Choosing moments to bound the energy of 1,8-naphthyridine in the Hubbard model

The molecule is C₈H₆N₂, with the SMILES c1cnc2ncccc2c1. Its 10 heavy atoms, numbered in that order, have one π orbital each, and the 11 bonds are 1–2–…–10, 1–10 and 4–9. The Hamiltonian is H = −t Σ hᵢⱼ + Σ εᵢnᵢ + U Σ nᵢ↑nᵢ↓, where hᵢⱼ = Σσ (c†ᵢσ cⱼσ + h.c.) hops along a bond. Here t = 1 and U = 3, so energies are in units of t. The site energy εᵢ is −0.5 on nitrogens 3 and 5, and 0 elsewhere.

E₀ is the lowest energy of this finite lattice model with 10 π electrons. Which of 10 families of constraints raise a lower bound on it most?

Bounds are rounded outwards (lower ones down, upper ones up), and in the table of candidates, shares between 1.5% and 2% are rounded down. Unless stated otherwise, gaps and percentages come from the printed numbers.

The Hückel levels are −2.416, −1.712, −1.459, −1, −0.812, 0.460, 1, 1.145, 1.565 and 2.230, so 10 free electrons close a shell below a gap of 1.272, at a total of −14.80. With the interaction, the best determinant found, which breaks spin symmetry with |n↑ − n↓| up to 0.59, gives E₀ ≤ −7.543, and a Lanczos vector of spin 0 over 63,504 determinants gives E₀ ≤ −8.730. Their difference, 1.187, serves as the correlation energy.

A ground state makes the matrix ⟨A†B⟩ positive semidefinite for A, B in any list of operators, and has ⟨A†(Σnᵢ − 10)⟩ = 0, so the least ⟨H⟩ under these conditions is a lower bound. The first list has 1, cᵢσ, nᵢ, nᵢ↑nᵢ↓, cᵢ↑cᵢ↓, the spins Sᵢ and their adjoints. Averaging over spin rotations and the symmetry (1↔7, 2↔6, 3↔5, 8↔10) leaves 183 unknown moments, and the bound is −14.684. No state has the optimal moments found. They make atom 1 empty, single and double with probabilities p₀ = 0.000, p₁ = 1.000 and p₂ = 0.000, for which Cauchy–Schwarz limits √(⟨h₁₂⟩² + ⟨h₁,₁₀⟩²) to √(8p₁)(√p₀ + √p₂) = 0.00, yet they have √(1.206² + 1.449²) = 1.89.

At atom 4 the equations of motion are
  [c₄↑, H] = −c₃↑ − c₅↑ − c₉↑ + 3n₄↓c₄↑,
  [n₄↓c₄↑, H] = 3n₄↓c₄↑ − (n₄↓c₃↑ − S⁻₄c₃↓ + c†₃↓c₄↑c₄↓) − (n₄↓c₅↑ − S⁻₄c₅↓ + c†₅↓c₄↑c₄↓) − (n₄↓c₉↑ − S⁻₄c₉↓ + c†₉↓c₄↑c₄↓).
They suggest some of these 10 candidates, each taken together with adjoints, spin-rotated images and i ↔ j:
- Hubbard operators: nᵢ↓cᵢ↑ on the 10 atoms
- bond hops: c†ᵢσ cⱼσ′ on the 11 bonds
- bond pairs: cᵢσ cⱼσ′ on the 11 bonds
- spin-dressed electrons: Sᶻᵢcⱼ↑ + S⁻ᵢcⱼ↓ on the 11 bonds
- pair-dressed holes: c†ⱼ↓cᵢ↑cᵢ↓ on the 11 bonds
- exchange operators: Sᵢ·Sⱼ on the 11 bonds
- spin twists: Sᵢ×Sⱼ on the 11 bonds
- distant spin dressings: Sᶻᵢcₖ↑ + S⁻ᵢcₖ↓ on the 14 pairs i, k two bonds apart
- distant pairs: cᵢσ cₖσ′ on the 14 pairs i, k two bonds apart
- two-site density matrices: ρ ⪰ 0 on the 11 bonds

Each round tries every candidate left. The table gives the share of the remaining gap that it closes, and the best is kept. A row ends when its family is kept. We stop after six rounds. Figures for sets whose bounds aren't printed use unrounded values.

candidate | round 1 | round 2 | round 3 | round 4 | round 5 | round 6
Hubbard operators | 89%
bond hops | 82% | 0% | 7% | 1.9% | 8%
bond pairs | 45% | 0% | 0% | 0% | 6% | 3%
spin-dressed electrons | 0% | 53%
pair-dressed holes | 47% | 8% | 1.7% | 3%
exchange operators | 0% | 0% | 0% | 0% | 0% | 0%
spin twists | 0% | 0% | 6% | 1% | 1% | 1%
distant spin dressings | 0% | 21% | 34%
distant pairs | 0% | 0% | 5% | 0% | 0.1% | <0.1%
two-site density matrices | 31% | 0% | <0.1% | <0.1% | 3% | <0.1%

round | added | moments | largest block | seconds for the kept set | E₀ ≥ | gap/correlation energy
1 | Hubbard operators | 254 | 12 | 0.08 | −9.392 | 56%
2 | spin-dressed electrons | 539 | 24 | 0.3 | −9.043 | 26%
3 | distant spin dressings | 1155 | 38 | 1.8 | −8.938 | 18%
4 | pair-dressed holes | 1792 | 50 | 4.6 | −8.932 | 17%
5 | bond hops | 1966 | 50 | 5.7 | −8.916 | 16%
6 | bond pairs | 2040 | 50 | 5.6 | −8.910 | 15%

The spin-dressed electrons work together with the Hubbard operators: they raise the bound by under 0.001 in round 1, but by 0.349 in round 2. Once the Hubbard operators are in, the gain from bond hops falls from 4.862 to under 0.001. Leaving one family out of the final set multiplies its gap by 2.6 (Hubbard operators), 2.2 (spin-dressed electrons), 1.45 (distant spin dressings), 1.13 (pair-dressed holes), 1.05 (bond hops) and 1.03 (bond pairs).

Here are some uncertified moments of the optima found, beside the symmetry-averaged trial state's. Spin correlations are left out where the energy needn't fix them yet.

moment | round 1 | round 2 | round 6 | trial state
⟨n₁⟩ | 0.995 | 0.991 | 0.992 | 0.991
⟨n₂⟩ | 0.971 | 0.971 | 0.970 | 0.967
⟨n₃⟩ | 1.062 | 1.071 | 1.073 | 1.076
⟨n₄⟩ | 0.965 | 0.972 | 0.972 | 0.971
⟨n₈⟩ | 0.992 | 0.986 | 0.986 | 0.985
⟨n₁↑n₁↓⟩ | 0.117 | 0.127 | 0.132 | 0.141
⟨n₂↑n₂↓⟩ | 0.107 | 0.118 | 0.122 | 0.130
⟨n₃↑n₃↓⟩ | 0.147 | 0.167 | 0.174 | 0.185
⟨n₄↑n₄↓⟩ | 0.122 | 0.138 | 0.145 | 0.154
⟨n₈↑n₈↓⟩ | 0.108 | 0.120 | 0.127 | 0.135
⟨h₁₂⟩ | 1.110 | 1.081 | 1.060 | 1.055
⟨h₁,₁₀⟩ | 1.195 | 1.228 | 1.247 | 1.279
⟨h₂₃⟩ | 1.200 | 1.228 | 1.247 | 1.279
⟨h₃₄⟩ | 1.010 | 0.999 | 1.000 | 0.978
⟨h₄₉⟩ | 0.924 | 0.943 | 0.952 | 1.006
⟨S₁·S₂⟩ | – | −0.293 | −0.248 | −0.229
⟨S₁·S₁₀⟩ | – | −0.365 | −0.338 | −0.338
⟨S₂·S₃⟩ | – | −0.361 | −0.334 | −0.334
⟨S₃·S₄⟩ | – | −0.251 | −0.207 | −0.186

The mean occupations per one-electron orbital, each rounded on its own, are:

level | round 1 | round 2 | round 6 | trial state
−2.416 | 1.949 | 1.930 | 1.920 | 1.925
−1.712 | 1.900 | 1.892 | 1.891 | 1.889
−1.459 | 1.869 | 1.875 | 1.880 | 1.874
−1.000 | 1.787 | 1.823 | 1.840 | 1.863
−0.812 | 1.644 | 1.718 | 1.754 | 1.790
0.460 | 0.385 | 0.292 | 0.252 | 0.214
1.000 | 0.188 | 0.166 | 0.155 | 0.134
1.145 | 0.135 | 0.127 | 0.122 | 0.128
1.565 | 0.093 | 0.106 | 0.107 | 0.110
2.230 | 0.050 | 0.071 | 0.080 | 0.075

With the multipliers checked in interval arithmetic, the families kept give −8.910 ≤ E₀ ≤ −8.730. For other values of U, here is the bracket with the first list and Hubbard operators, and the share of it that one more family closes.

U | 1 | 2 | 4 | 8 | 16
E₀ ≤ | −12.430 | −10.404 | −7.405 | −4.580 | −2.853
E₀ ≥ | −12.535 | −10.767 | −8.309 | −5.683 | −3.617
bond hops | 0% | 0% | 0% | 0% | 0%
bond pairs | 0% | 0% | 0% | 0% | 0%
spin-dressed electrons | 52% | 54% | 51% | 51% | 54%
pair-dressed holes | 9% | 9% | 7% | 5% | 2%
exchange operators | 0% | 0% | 0% | 0% | 0%
spin twists | 0% | 0% | 0% | 0% | 0%
distant spin dressings | 23% | 22% | 20% | 16% | 10%
distant pairs | 0% | 0% | 0% | 0% | 0%
two-site density matrices | 0% | 0% | 0% | 0% | 0%